# Bounds from the two-particle reduced Hamiltonian: 5 electrons in 4 orbitals of CH₃CH₂···H···F with H1 1.09 Å from C2 and 2.22 Å from F

The reacting complex CH₃CH₂···H···F, with H1 1.09 Å from C2 and 2.22 Å from F, in a straight line. Its heavy atoms lie in the xy plane. We keep 5 electrons in 4 atom-centred combinations of ROHF/cc-pVDZ orbitals of the doublet, and freeze the other 22. They are 1 = p(F), 2 = s(H1), 3 = sp(C2→H1), 4 = pz(F).

H = Σ h_pq E_pq + ½ Σ (pq|rs) (E_pq E_rs − δ_qr E_ps), where E_pq = a†_p↑ a_q↑ + a†_p↓ a_q↓. It is defined by these rounded integrals, in units of 10 millihartree, with h_pq = h_qp and (pq|rs) = (qp|rs) = (rs|pq). Any others are zero.
h11 = −286, h22 = −162, h33 = −146, h44 = −287, h12 = −1, h23 = −44
(11|11) = 92, (11|22) = 26, (11|33) = 18, (11|44) = 84, (22|22) = 81, (22|33) = 50, (22|44) = 25, (33|33) = 79, (33|44) = 17, (44|44) = 95
(14|14) = 5, (23|23) = 2
(11|12) = −2, (11|13) = 1, (22|23) = 3, (44|12) = −2, (44|13) = 1

Proved bounds are rounded outwards, and the gaps between them come from the printed numbers. Means, estimates and other approximate numbers below are rounded one at a time, so a list of them can miss its exact total in the last digit, and one that shows as zero may just be small. The bounds and gains that are used to compare choices come from unrounded coefficients, so a proof with rounded ones can differ from them. Choices that are combined are tuned again together, so their gains do not simply add.

The aim is to bound the lowest energy E of 5 electrons from below, with a proof that diagonalizes only a two-particle matrix.

## A trial state

H is small enough to diagonalize numerically, so we use the ground state and its energy to choose a short trial state, allowing up to nine configurations and 36 determinants in all. For an upper bound, mix these configurations, where |2↑↓↑⟩ means a†_1↑ a†_1↓ a†_2↑ a†_3↓ a†_4↑ acting on the vacuum, and so on:
φ1 = |2↑↓↑⟩ − |2↓↑↑⟩
φ2 = |202↑⟩
φ3 = |220↑⟩
φ4 = |↑↓2↑⟩ − |↓↑2↑⟩
φ5 = |↑2↓↑⟩ − |↓2↑↑⟩
The determinant |2↑↓↑⟩ has the energy −2·286 − 162 − 146 − 287 + 92 + 2·26 + 2·18 + 2·84 + 50 + 25 + 17 − 5 = −732. By the Slater–Condon rules, the lower triangle of ⟨φi|H + 732|φj⟩ is
φ1: 4
φ2: −88, 21
φ3: −82, 2, 39
φ4: −4, −10, 0, 169
φ5: 10, 0, 4, 82, 173
Take ψ = 20 φ1 + 19 φ2 + 15 φ3 + φ4 − φ5. Then ⟨ψ|H + 732|ψ⟩ = −97866 and ⟨ψ|ψ⟩ = 1390, so E ≤ −732 − 97866/1390 ≤ −802.40.

## Putting every pair in the lowest pair state

Each of N particles belongs to N − 1 pairs, so H is the sum over all pairs of M/(N − 1), where M = h(1) + h(2) + (N − 1) v(1, 2) is Coleman's reduced Hamiltonian for two particles, and v is the repulsion. If M's lowest eigenvalue is m, then M − m is a sum of projectors on pair states, each of which contributes the square of an operator that removes a pair. There are N(N − 1)/2 pairs, so E ≥ N m/2.

Write s12 for the singlet pair state of orbitals 1 and 2, t12 for their triplets, and so on. The diagonal of M is 2 h_pp + (N − 1)(pp|pp) for s_pp, and h_pp + h_qq + (N − 1)((pp|qq) ± (pq|pq)) for s_pq and t_pq. All eigenvalues below include the off-diagonal elements too, and were bounded in exact arithmetic.

With N = 5 electrons, the diagonal is
s11 −204, s12 −344, s13 −360, s14 −217, s22 0, s23 −100, s24 −349, s33 24, s34 −365, s44 −194
t12 −344, t13 −360, t14 −257, t23 −116, t24 −349, t34 −365
Its lowest singlet and triplet eigenvalues are at least −401.77 and −401.78, so E ≥ −2.5·401.78 = −1004.45.

The same can be done with the 3 holes. The completely filled state has the energy −549. Holes repel each other as electrons do, and their one-particle matrix is minus the Fock matrix of that state, h′_pq = −h_pq − Σ_r (2 (pq|rr) − (pr|rq)):
h′11 = −57, h′22 = −119, h′33 = −101, h′44 = −55, h′12 = 7, h′13 = −3, h′23 = 41

With N = 3 holes, the diagonal is
s11 70, s12 −124, s13 −122, s14 66, s22 −76, s23 −116, s24 −124, s33 −44, s34 −122, s44 80
t12 −124, t13 −122, t14 46, t23 −124, t24 −124, t34 −122
Its lowest singlet and triplet eigenvalues are at least −185.52 and −164.21, so E ≥ −549 − 1.5·185.52 = −827.28.

Holes do better, so go on with holes. The bound is still about 24.9 below the upper bound.

## Limits on how the pairs can be distributed

From now on let s12 and t12 also stand for the mean numbers of hole pairs in those states, and n1 for the mean number of holes in orbital 1. Counting pairs gives 2 n1 = 2 s11 + Σ_q (s1q + t1q), over q ≠ 1. The bound lets all 3 pairs sit in one state, which fermions can't do. None of these quantities can be negative:
- 1.5 − Σ s, summed over all singlet states, which is half the excess of the total spin squared over its least value.
- 1 − n_p + s_pp, 2 − n_p − n_q + 2 s_pq and 6 − 3 n_p − 3 n_q + 2 t_pq, from squaring the operators that add a pair of holes (the D condition).
- n_p − 2 s_pp, n_p + s_pq − t_pq and 3 n_p − 3 s_pq − t_pq, from squaring the operators that flip a spin in p, or move a particle from p to q without or with a spin matrix (the G condition).
Subtracting any positive multiples of them from H only lowers it, and changes only the diagonal of M and a constant. Subtracting x s_pq or x t_pq lowers that element by 2x, and subtracting x n_p lowers each element by x for each of its particles in p.

Optimizing all 45 quantities together shows that they could raise the bound to about −810.72 (computed, not proved), and we look for a short proof that comes close to that. We add a few quantities at a time, and stop when the rest would close little of the gap to the upper bound.

## Round 1

The bound so far would be reached by about these numbers of pairs, after sharing out any under 0.1 among the rest:
s12 = 0.28, s13 = 0.27, s22 = 0.62, s23 = 1.57, s33 = 0.26
They imply n ≈ (0.28, 1.55, 1.18, 0.00), against (0.00, 1.10, 0.90, 1.00) in ψ. By itself a quantity can help only if it is negative for these numbers, and it can be used most heavily if it is nearly zero in ψ. Each table has a selection of the quantities not yet subtracted. Of those that are clearly negative, it has up to seven that are most negative compared with their effect on M, and any with Σ s. Of those that are clearly positive, it has the one that is smallest in ψ. The last column is what each quantity would add alone, with the best multiples (computed, not proved).

| quantity | for these numbers | in ψ | gain |
| --- | --- | --- | --- |
| 1.5 − Σ s | −1.50 | 0.00 | 16.0 |
| 1 − n4 + s44 | 1.00 | 0.00 | 0.0 |
| 6 − 3 n2 − 3 n3 + 2 t23 | −2.18 | 0.01 | 9.4 |
| 3 n2 − 3 s23 − t23 | −0.08 | 1.56 | 0.0 |
| 3 n3 − 3 s23 − t23 | −1.17 | 0.98 | 2.4 |

Optimizing these together, and leaving out those that add little, leads us to subtract
10.7(1.5 − Σ s)

This leaves the constant 16.05 to pay, and the diagonal of M becomes
s11 91.4, s12 −102.6, s13 −100.6, s14 87.4, s22 −54.6, s23 −94.6, s24 −102.6, s33 −22.6, s34 −100.6, s44 101.4
t12 −124, t13 −122, t14 46, t23 −124, t24 −124, t34 −122
Its lowest singlet and triplet eigenvalues are at least −164.12 and −164.21, so E ≥ −549 − 1.5·164.21 − 16.05 = −811.365.

## Where the slack is

As we saw, all the quantities together give about −810.72. They only change the diagonal of M. The full D, Q and G conditions, whose squares also mix different orbitals, would give about −802.43 with the same limit on the spin (both computed, not proved).

The lower bound is at most 8.97 below the upper bound. Evaluating each nonnegative part in ψ shows where that slack lies.

| part | slack |
| --- | --- |
| 10.7(1.5 − Σ s) | 0.00 |
| the pairs above the lowest eigenvalue of M | 8.96 |
| rounding of the total and of the rows above | 0.01 |

## Result

So, rounding outwards, −811.37 ≤ E ≤ −802.40 is proved for this Hamiltonian. The window is 8.97 wide (about 90 millihartree). Diagonalizing in floating point gives E ≈ −802.42, which isn't part of the proof.

# The same method for 5 electrons in 4 orbitals of CH₃CH₂···H···F with H1 1.13 Å from C2 and 1.63 Å from F

The reacting complex CH₃CH₂···H···F, with H1 1.13 Å from C2 and 1.63 Å from F, in a straight line. Its heavy atoms lie in the xy plane. We keep 5 electrons in 4 atom-centred combinations of ROHF/cc-pVDZ orbitals of the doublet, and freeze the other 22. They are 1 = p(F), 2 = s(H1), 3 = sp(C2→H1), 4 = pz(F).

H = Σ h_pq E_pq + ½ Σ (pq|rs) (E_pq E_rs − δ_qr E_ps), where E_pq = a†_p↑ a_q↑ + a†_p↓ a_q↓. It is defined by these rounded integrals, in units of 10 millihartree, with h_pq = h_qp and (pq|rs) = (qp|rs) = (rs|pq). Any others are zero.
h11 = −300, h22 = −187, h33 = −158, h44 = −299, h12 = −6, h23 = −42
(11|11) = 94, (11|22) = 35, (11|33) = 22, (11|44) = 85, (22|22) = 83, (22|33) = 50, (22|44) = 33, (33|33) = 78, (33|44) = 21, (44|44) = 95
(12|12) = 1, (14|14) = 5, (23|23) = 2
(11|12) = −3, (11|13) = 1, (22|12) = 1, (22|23) = 3, (44|12) = −3, (44|13) = 1

The aim is to bound the lowest energy E of 5 electrons from below, with a proof that diagonalizes only a two-particle matrix.

## A trial state

H is small enough to diagonalize numerically, so we use the ground state and its energy to choose a short trial state, allowing up to nine configurations and 36 determinants in all. For an upper bound, mix these configurations, where |↑↑↓2⟩ means a†_1↑ a†_2↑ a†_3↓ a†_4↑ a†_4↓ acting on the vacuum, and so on:
φ1 = |↑↑↓2⟩ − |↑↓↑2⟩
φ2 = |↑022⟩
φ3 = |↑202⟩
φ4 = |20↑2⟩
φ5 = |2↑02⟩
φ6 = |0↑22⟩
φ7 = |02↑2⟩
The determinant |↑↑↓2⟩ has the energy −300 − 187 − 158 − 2·299 + 95 + 35 + 22 + 2·85 + 50 + 2·33 + 2·21 − 1 − 5 = −769. By the Slater–Condon rules, the lower triangle of ⟨φi|H + 769|φj⟩ is
φ1: 5
φ2: −84, 21
φ3: −78, 2, 41
φ4: 15, −3, 0, 18
φ5: −3, 0, 14, −42, 38
φ6: −2, −12, 0, 0, 0, 89
φ7: 11, 0, 2, 1, 0, 39, 89
Take ψ = 20 φ1 + 19 φ2 + 14 φ3 − 4 φ4 − 3 φ5 + 2 φ6 − 2 φ7. Then ⟨ψ|H + 769|ψ⟩ = −93625 and ⟨ψ|ψ⟩ = 1390, so E ≤ −769 − 93625/1390 ≤ −836.35.

## Putting every pair in the lowest pair state

All eigenvalues below include the off-diagonal elements too, and were bounded in exact arithmetic.

With N = 5 electrons, the diagonal is
s11 −224, s12 −343, s13 −370, s14 −239, s22 −42, s23 −137, s24 −354, s33 −4, s34 −373, s44 −218
t12 −351, t13 −370, t14 −279, t23 −153, t24 −354, t34 −373
Its lowest singlet and triplet eigenvalues are at least −406.97 and −407.09, so E ≥ −2.5·407.09 = −1017.725.

The same can be done with the 3 holes. The completely filled state has the energy −570. Holes repel each other as electrons do, and their one-particle matrix is minus the Fock matrix of that state, h′_pq = −h_pq − Σ_r (2 (pq|rr) − (pr|rq)):
h′11 = −72, h′22 = −129, h′33 = −104, h′44 = −69, h′12 = 14, h′13 = −3, h′23 = 39

With N = 3 holes, the diagonal is
s11 44, s12 −129, s13 −132, s14 39, s22 −92, s23 −129, s24 −132, s33 −52, s34 −131, s44 52
t12 −133, t13 −132, t14 19, t23 −137, t24 −132, t34 −131
Its lowest singlet and triplet eigenvalues are at least −201.46 and −173.23, so E ≥ −570 − 1.5·201.46 = −872.19.

Holes do better, so go on with holes. The bound is still about 35.8 below the upper bound.

## Limits on how the pairs can be distributed

From now on let s12 and t12 also stand for the mean numbers of hole pairs in those states, and n1 for the mean number of holes in orbital 1. Counting pairs gives 2 n1 = 2 s11 + Σ_q (s1q + t1q), over q ≠ 1. None of these quantities can be negative:
- 1.5 − Σ s, summed over all singlet states, which is half the excess of the total spin squared over its least value.
- 1 − n_p + s_pp, 2 − n_p − n_q + 2 s_pq and 6 − 3 n_p − 3 n_q + 2 t_pq, from squaring the operators that add a pair of holes (the D condition).
- n_p − 2 s_pp, n_p + s_pq − t_pq and 3 n_p − 3 s_pq − t_pq, from squaring the operators that flip a spin in p, or move a particle from p to q without or with a spin matrix (the G condition).
Subtracting x s_pq or x t_pq lowers that element by 2x, and subtracting x n_p lowers each element by x for each of its particles in p.

Optimizing all 45 quantities together shows that they could raise the bound to about −850.91 (computed, not proved), and we look for a short proof that comes close to that.

## Round 1

The bound so far would be reached by about these numbers of pairs, after sharing out any under 0.1 among the rest:
s12 = 0.41, s13 = 0.39, s22 = 0.64, s23 = 1.38, s33 = 0.18
They imply n ≈ (0.40, 1.54, 1.07, 0.00), against (0.99, 1.13, 0.88, 0.00) in ψ. The last column is what each quantity would add alone, with the best multiples (computed, not proved).

| quantity | for these numbers | in ψ | gain |
| --- | --- | --- | --- |
| 1.5 − Σ s | −1.50 | 0.00 | 21.2 |
| 1 − n1 + s11 | 0.60 | 0.02 | 0.0 |
| 6 − 3 n2 − 3 n3 + 2 t23 | −1.80 | 0.02 | 10.3 |
| 3 n3 − 3 s23 − t23 | −0.95 | 0.87 | 2.0 |

Optimizing these together, and leaving out those that add little, leads us to subtract
14.1(1.5 − Σ s)

This leaves the constant 21.15 to pay, and the diagonal of M becomes
s11 72.2, s12 −100.8, s13 −103.8, s14 67.2, s22 −63.8, s23 −100.8, s24 −103.8, s33 −23.8, s34 −102.8, s44 80.2
t12 −133, t13 −132, t14 19, t23 −137, t24 −132, t34 −131
Its lowest singlet and triplet eigenvalues are at least −173.26 and −173.23, so E ≥ −570 − 1.5·173.26 − 21.15 = −851.04.

## Where the slack is

As we saw, all the quantities together give about −850.91. They only change the diagonal of M. The full D, Q and G conditions, whose squares also mix different orbitals, would give about −836.51 with the same limit on the spin (both computed, not proved).

The lower bound is at most 14.69 below the upper bound.

| part | slack |
| --- | --- |
| 14.1(1.5 − Σ s) | 0.00 |
| the pairs above the lowest eigenvalue of M | 14.68 |
| rounding of the total and of the rows above | 0.01 |

## Result

So −851.04 ≤ E ≤ −836.35 is proved for this Hamiltonian. The window is 14.69 wide (about 147 millihartree). Diagonalizing in floating point gives E ≈ −836.48, which isn't part of the proof.

# The same method for 5 electrons in 4 orbitals of CH₃CH₂···H···F with H1 1.21 Å from C2 and 1.33 Å from F

The reacting complex CH₃CH₂···H···F, with H1 1.21 Å from C2 and 1.33 Å from F, in a straight line. Its heavy atoms lie in the xy plane. We keep 5 electrons in 4 atom-centred combinations of ROHF/cc-pVDZ orbitals of the doublet, and freeze the other 22. They are 1 = p(F), 2 = s(H1), 3 = sp(C2→H1), 4 = pz(F).

H = Σ h_pq E_pq + ½ Σ (pq|rs) (E_pq E_rs − δ_qr E_ps), where E_pq = a†_p↑ a_q↑ + a†_p↓ a_q↓. It is defined by these rounded integrals, in units of 10 millihartree, with h_pq = h_qp and (pq|rs) = (qp|rs) = (rs|pq). Any others are zero.
h11 = −311, h22 = −200, h33 = −164, h44 = −308, h12 = −13, h23 = −37
(11|11) = 96, (11|22) = 41, (11|33) = 24, (11|44) = 86, (22|22) = 83, (22|33) = 48, (22|44) = 39, (33|33) = 76, (33|44) = 24, (44|44) = 95
(12|12) = 1, (14|14) = 5, (23|23) = 1
(11|12) = −4, (11|13) = 1, (11|23) = −1, (22|12) = 2, (22|23) = 2, (44|12) = −3, (44|13) = 1, (44|23) = −1

The aim is to bound the lowest energy E of 5 electrons from below, with a proof that diagonalizes only a two-particle matrix.

## A trial state

H is small enough to diagonalize numerically, so we use the ground state and its energy to choose a short trial state, allowing up to nine configurations and 36 determinants in all. For an upper bound, mix these configurations, where |↑↑↓2⟩ means a†_1↑ a†_2↑ a†_3↓ a†_4↑ a†_4↓ acting on the vacuum, and so on:
φ1 = |↑↑↓2⟩ − |↑↓↑2⟩
φ2 = |↑022⟩
φ3 = |↑202⟩
φ4 = |20↑2⟩
φ5 = |2↑02⟩
φ6 = |0↑22⟩
φ7 = |02↑2⟩
The determinant |↑↑↓2⟩ has the energy −311 − 200 − 164 − 2·308 + 95 + 41 + 24 + 2·86 + 48 + 2·39 + 2·24 − 1 − 5 = −791. By the Slater–Condon rules, the lower triangle of ⟨φi|H + 791|φj⟩ is
φ1: 3
φ2: −80, 18
φ3: −76, 1, 46
φ4: 23, −3, 0, 10
φ5: −3, 0, 21, −41, 37
φ6: −2, −19, 0, 0, 0, 87
φ7: 17, 0, 2, 1, 0, 37, 88
Take ψ = 20 φ1 + 19 φ2 + 14 φ3 − 8 φ4 − 5 φ5 + 3 φ6 − 3 φ7. Then ⟨ψ|H + 791|ψ⟩ = −100274 and ⟨ψ|ψ⟩ = 1464, so E ≤ −791 − 100274/1464 ≤ −859.49.

## Putting every pair in the lowest pair state

All eigenvalues below include the off-diagonal elements too, and were bounded in exact arithmetic.

With N = 5 electrons, the diagonal is
s11 −238, s12 −343, s13 −379, s14 −255, s22 −68, s23 −168, s24 −352, s33 −24, s34 −376, s44 −236
t12 −351, t13 −379, t14 −295, t23 −176, t24 −352, t34 −376
Its lowest singlet and triplet eigenvalues are at least −408.4 and −408.81, so E ≥ −2.5·408.81 = −1022.025.

The same can be done with the 3 holes. The completely filled state has the energy −582. Holes repel each other as electrons do, and their one-particle matrix is minus the Fock matrix of that state, h′_pq = −h_pq − Σ_r (2 (pq|rr) − (pr|rq)):
h′11 = −81, h′22 = −137, h′33 = −103, h′44 = −80, h′12 = 21, h′13 = −3, h′23 = 39

With N = 3 holes, the diagonal is
s11 30, s12 −134, s13 −136, s14 21, s22 −108, s23 −142, s24 −139, s33 −54, s34 −135, s44 30
t12 −138, t13 −136, t14 1, t23 −146, t24 −139, t34 −135
Its lowest singlet and triplet eigenvalues are at least −218.35 and −179.3, so E ≥ −582 − 1.5·218.35 = −909.525.

Holes do better, so go on with holes. The bound is still about 50.0 below the upper bound.

## Limits on how the pairs can be distributed

From now on let s12 and t12 also stand for the mean numbers of hole pairs in those states, and n1 for the mean number of holes in orbital 1. Counting pairs gives 2 n1 = 2 s11 + Σ_q (s1q + t1q), over q ≠ 1. None of these quantities can be negative:
- 1.5 − Σ s, summed over all singlet states, which is half the excess of the total spin squared over its least value.
- 1 − n_p + s_pp, 2 − n_p − n_q + 2 s_pq and 6 − 3 n_p − 3 n_q + 2 t_pq, from squaring the operators that add a pair of holes (the D condition).
- n_p − 2 s_pp, n_p + s_pq − t_pq and 3 n_p − 3 s_pq − t_pq, from squaring the operators that flip a spin in p, or move a particle from p to q without or with a spin matrix (the G condition).
Subtracting x s_pq or x t_pq lowers that element by 2x, and subtracting x n_p lowers each element by x for each of its particles in p.

Optimizing all 45 quantities together shows that they could raise the bound to about −880.23 (computed, not proved), and we look for a short proof that comes close to that.

## Round 1

The bound so far would be reached by about these numbers of pairs, after sharing out any under 0.1 among the rest:
s12 = 0.45, s13 = 0.38, s22 = 0.71, s23 = 1.31, s33 = 0.15
They imply n ≈ (0.42, 1.59, 1.00, 0.00), against (0.95, 1.15, 0.90, 0.00) in ψ. The last column is what each quantity would add alone, with the best multiples (computed, not proved).

| quantity | for these numbers | in ψ | gain |
| --- | --- | --- | --- |
| 1.5 − Σ s | −1.50 | 0.00 | 29.3 |
| 1 − n1 + s11 | 0.59 | 0.06 | 0.0 |
| 3 n1 − 3 s12 − t12 | −0.11 | 1.28 | 0.1 |
| 6 − 3 n2 − 3 n3 + 2 t23 | −1.76 | 0.04 | 13.9 |
| 3 n3 − 3 s23 − t23 | −0.95 | 0.87 | 2.7 |

Optimizing these together, and leaving out those that add little, leads us to subtract
19.5(1.5 − Σ s)

This leaves the constant 29.25 to pay, and the diagonal of M becomes
s11 69, s12 −95, s13 −97, s14 60, s22 −69, s23 −103, s24 −100, s33 −15, s34 −96, s44 69
t12 −138, t13 −136, t14 1, t23 −146, t24 −139, t34 −135
Its lowest singlet and triplet eigenvalues are at least −179.35 and −179.3, so E ≥ −582 − 1.5·179.35 − 29.25 = −880.275.

## Where the slack is

As we saw, all the quantities together give about −880.23. They only change the diagonal of M. The full D, Q and G conditions, whose squares also mix different orbitals, would give about −860.59 with the same limit on the spin (both computed, not proved).

The lower bound is at most 20.79 below the upper bound.

| part | slack |
| --- | --- |
| 19.5(1.5 − Σ s) | 0.00 |
| the pairs above the lowest eigenvalue of M | 20.78 |
| rounding of the total and of the rows above | 0.01 |

## Result

So, rounding outwards, −880.28 ≤ E ≤ −859.49 is proved for this Hamiltonian. The window is 20.79 wide (about 208 millihartree). Diagonalizing in floating point gives E ≈ −860.44, which isn't part of the proof.

# The same method for 9 electrons in 6 orbitals of the radical anion of hydrazoic acid

HN₃⁻, the radical anion of hydrazoic acid (SMILES N=[N+]=[N-], with its heavy atoms numbered from the left). It lies in the xy plane. Bond lengths in Å: N1–N2 1.28; N2–N3 1.21. We keep 9 electrons in 6 localized ROHF/6-31G* orbitals of the doublet, and freeze the other 14. Filled in the mean field: 1 = sp(N3), 2 = π(N2–N3), 3 = πz(N2–N3), 4 = πz(N1–N2). Half filled: 5 = π*(N2–N3). Empty: 6 = πz*(N1–N2–N3). Only the repulsion integrals that round to at least 20 millihartree in size are kept, and the mean field of the others is included in h.

H = Σ h_pq E_pq + ½ Σ (pq|rs) (E_pq E_rs − δ_qr E_ps), where E_pq = a†_p↑ a_q↑ + a†_p↓ a_q↓. It is defined by these rounded integrals, in units of 5 millihartree, with h_pq = h_qp and (pq|rs) = (qp|rs) = (rs|pq). Any others are zero.
h11 = −767, h22 = −740, h33 = −743, h44 = −550, h55 = −692, h66 = −651, h12 = 9, h15 = 1, h25 = 31, h34 = −24, h36 = −14, h46 = 89
(11|11) = 148, (11|22) = 72, (11|33) = 102, (11|44) = 45, (11|55) = 112, (11|66) = 83, (22|22) = 125, (22|33) = 93, (22|44) = 71, (22|55) = 90, (22|66) = 101, (33|33) = 110, (33|44) = 60, (33|55) = 98, (33|66) = 98, (44|44) = 111, (44|55) = 56, (44|66) = 82, (55|55) = 110, (55|66) = 88, (66|66) = 107
(13|13) = 12, (15|15) = 18, (16|16) = 8, (23|23) = 4, (25|25) = 20, (26|26) = 6, (34|34) = 4, (35|35) = 4, (36|36) = 27, (46|46) = 19
(11|25) = −23, (11|34) = −8, (11|36) = 30, (11|46) = −16, (22|25) = 18, (22|34) = 9, (22|36) = −15, (22|46) = −17, (33|25) = −7, (33|36) = 9, (33|46) = −18, (44|25) = 9, (44|36) = −15, (44|46) = 18, (55|25) = −13, (55|36) = 14, (55|46) = −14, (66|25) = 6, (66|34) = 6, (66|36) = −9, (66|46) = −11
(12|15) = −7, (13|16) = 10, (25|34) = 6, (25|36) = −17, (34|36) = −10

The aim is to bound the lowest energy E of 9 electrons from below, with a proof that diagonalizes only a two-particle matrix.

## A trial state

H is small enough to diagonalize numerically, so we use the ground state and its energy to choose a short trial state, allowing up to nine configurations and 36 determinants in all. For an upper bound, mix these configurations, where |2222↑0⟩ means a†_1↑ a†_1↓ a†_2↑ a†_2↓ a†_3↑ a†_3↓ a†_4↑ a†_4↓ a†_5↑ acting on the vacuum, and so on:
φ1 = |2222↑0⟩
φ2 = |2202↑2⟩
φ3 = |2↑↑22↓⟩ − |2↑↓22↑⟩
φ4 = |2220↑2⟩
φ5 = |2↑2220⟩
φ6 = |22↑2↑↓⟩ − |22↓2↑↑⟩
φ7 = |2022↑2⟩
φ8 = |0222↑2⟩
φ9 = |2↑↑↓22⟩ − |2↑↓↑22⟩
The determinant |2222↑0⟩ has the energy −2·767 − 2·740 − 2·743 − 2·550 − 692 + 148 + 125 + 110 + 111 + 4·72 + 4·102 + 4·45 + 2·112 + 4·93 + 4·71 + 2·90 + 4·60 + 2·98 + 2·56 − 2·12 − 18 − 2·4 − 20 − 2·4 − 4 = −3396. By the Slater–Condon rules, the lower triangle of ⟨φi|H + 3396|φj⟩ is
φ1: 0
φ2: 27, 183
φ3: 34, 34, 336
φ4: 19, 4, 0, 208
φ5: −1, 0, 56, 0, 75
φ6: 2, 38, 28, 0, −34, 216
φ7: 6, 4, 0, 0, 0, 0, 184
φ8: 8, 12, 0, 0, 0, 20, 0, 329
φ9: 0, −12, −42, −12, 0, 0, 0, 0, 428
Take ψ = 50 φ1 − 6 φ2 − 5 φ3 − 4 φ4 + 5 φ5 + 2 φ6 − φ7 − φ8 − φ9. Then ⟨ψ|H + 3396|ψ⟩ = −23572 and ⟨ψ|ψ⟩ = 2639, so E ≤ −3396 − 23572/2639 ≤ −3404.93.

## Putting every pair in the lowest pair state

All eigenvalues below include the off-diagonal elements too, and were bounded in exact arithmetic.

With N = 9 electrons, the diagonal is
s11 −350, s12 −931, s13 −598, s14 −957, s15 −419, s16 −690, s22 −480, s23 −707, s24 −722, s25 −552, s26 −535, s33 −606, s34 −781, s35 −619, s36 −394, s44 −212, s45 −794, s46 −393, s55 −504, s56 −639, s66 −446
t12 −931, t13 −790, t14 −957, t15 −707, t16 −818, t23 −771, t24 −722, t25 −872, t26 −631, t34 −845, t35 −683, t36 −826, t45 −794, t46 −697, t56 −639
Its lowest singlet and triplet eigenvalues are at least −1006.14 and −1000.3, so E ≥ −4.5·1006.14 = −4527.63.

The same can be done with the 3 holes. The completely filled state has the energy −2815. Holes repel each other as electrons do, and their one-particle matrix is minus the Fock matrix of that state, h′_pq = −h_pq − Σ_r (2 (pq|rr) − (pr|rq)):
h′11 = −171, h′22 = −209, h′33 = −218, h′44 = −166, h′55 = −264, h′66 = −300, h′12 = −9, h′15 = −1, h′25 = −13, h′34 = 10, h′36 = −4, h′46 = 24

With N = 3 holes, the diagonal is
s11 −46, s12 −236, s13 −161, s14 −247, s15 −175, s16 −289, s22 −168, s23 −233, s24 −233, s25 −253, s26 −295, s33 −216, s34 −256, s35 −278, s36 −268, s44 −110, s45 −318, s46 −264, s55 −308, s56 −388, s66 −386
t12 −236, t13 −209, t14 −247, t15 −247, t16 −321, t23 −249, t24 −233, t25 −333, t26 −319, t34 −272, t35 −294, t36 −376, t45 −318, t46 −340, t56 −388
Its lowest singlet and triplet eigenvalues are at least −416.65 and −399.17, so E ≥ −2815 − 1.5·416.65 = −3439.975.

Holes do better, so go on with holes. The bound is still about 35.0 below the upper bound.

## Limits on how the pairs can be distributed

From now on let s12 and t12 also stand for the mean numbers of hole pairs in those states, and n1 for the mean number of holes in orbital 1. Counting pairs gives 2 n1 = 2 s11 + Σ_q (s1q + t1q), over q ≠ 1. None of these quantities can be negative:
- 1.5 − Σ s, summed over all singlet states, which is half the excess of the total spin squared over its least value.
- 1 − n_p + s_pp, 2 − n_p − n_q + 2 s_pq and 6 − 3 n_p − 3 n_q + 2 t_pq, from squaring the operators that add a pair of holes (the D condition).
- n_p − 2 s_pp, n_p + s_pq − t_pq and 3 n_p − 3 s_pq − t_pq, from squaring the operators that flip a spin in p, or move a particle from p to q without or with a spin matrix (the G condition).
Subtracting x s_pq or x t_pq lowers that element by 2x, and subtracting x n_p lowers each element by x for each of its particles in p.

Optimizing all 103 quantities together shows that they could raise the bound to about −3422.46 (computed, not proved), and we look for a short proof that comes close to that.

## Round 1

The bound so far would be reached by about these numbers of pairs, after sharing out any under 0.1 among the rest:
s33 = 0.23, s36 = 0.2, s66 = 2.57
They imply n ≈ (0.00, 0.00, 0.33, 0.00, 0.00, 2.67), against (0.00, 0.03, 0.05, 0.01, 0.97, 1.94) in ψ. That puts more than two holes in orbital 6. The last column is what each quantity would add alone, with the best multiples (computed, not proved).

| quantity | for these numbers | in ψ | gain |
| --- | --- | --- | --- |
| 1.5 − Σ s | −1.50 | 0.00 | 13.1 |
| 1 − n6 + s66 | 0.90 | 0.02 | 0.0 |
| n6 − 2 s66 | −2.47 | 0.02 | 16.4 |
| 2 − n1 − n6 + 2 s16 | −0.67 | 0.06 | 11.5 |
| 6 − 3 n1 − 3 n6 + 2 t16 | −2.01 | 0.19 | 11.5 |
| 2 − n2 − n6 + 2 s26 | −0.67 | 0.05 | 12.3 |
| 6 − 3 n2 − 3 n6 + 2 t26 | −2.01 | 0.16 | 12.3 |
| 6 − 3 n3 − 3 n6 + 2 t36 | −3.00 | 0.04 | 16.7 |

Optimizing these together, and leaving out those that add little, leads us to subtract
6.3(6 − 3 n3 − 3 n6 + 2 t36)

This leaves the constant 37.8 to pay, and the diagonal of M becomes
s11 −46, s12 −236, s13 −142.1, s14 −247, s15 −175, s16 −270.1, s22 −168, s23 −214.1, s24 −233, s25 −253, s26 −276.1, s33 −178.2, s34 −237.1, s35 −259.1, s36 −230.2, s44 −110, s45 −318, s46 −245.1, s55 −308, s56 −369.1, s66 −348.2
t12 −236, t13 −190.1, t14 −247, t15 −247, t16 −302.1, t23 −230.1, t24 −233, t25 −333, t26 −300.1, t34 −253.1, t35 −275.1, t36 −363.4, t45 −318, t46 −321.1, t56 −369.1
Its lowest singlet and triplet eigenvalues are at least −380.26 and −380.32, so E ≥ −2815 − 1.5·380.32 − 37.8 = −3423.28.

## Where the slack is

As we saw, all the quantities together give about −3422.46. They only change the diagonal of M. The full D, Q and G conditions, whose squares also mix different orbitals, would give about −3405.89 with the same limit on the spin (both computed, not proved).

The lower bound is at most 18.35 below the upper bound.

| part | slack |
| --- | --- |
| 6.3(6 − 3 n3 − 3 n6 + 2 t36) | 0.27 |
| the pairs above the lowest eigenvalue of M | 18.08 |

## Result

So −3423.28 ≤ E ≤ −3404.93 is proved for this Hamiltonian. The window is 18.35 wide (about 92 millihartree). Diagonalizing in floating point gives E ≈ −3405.32, which isn't part of the proof.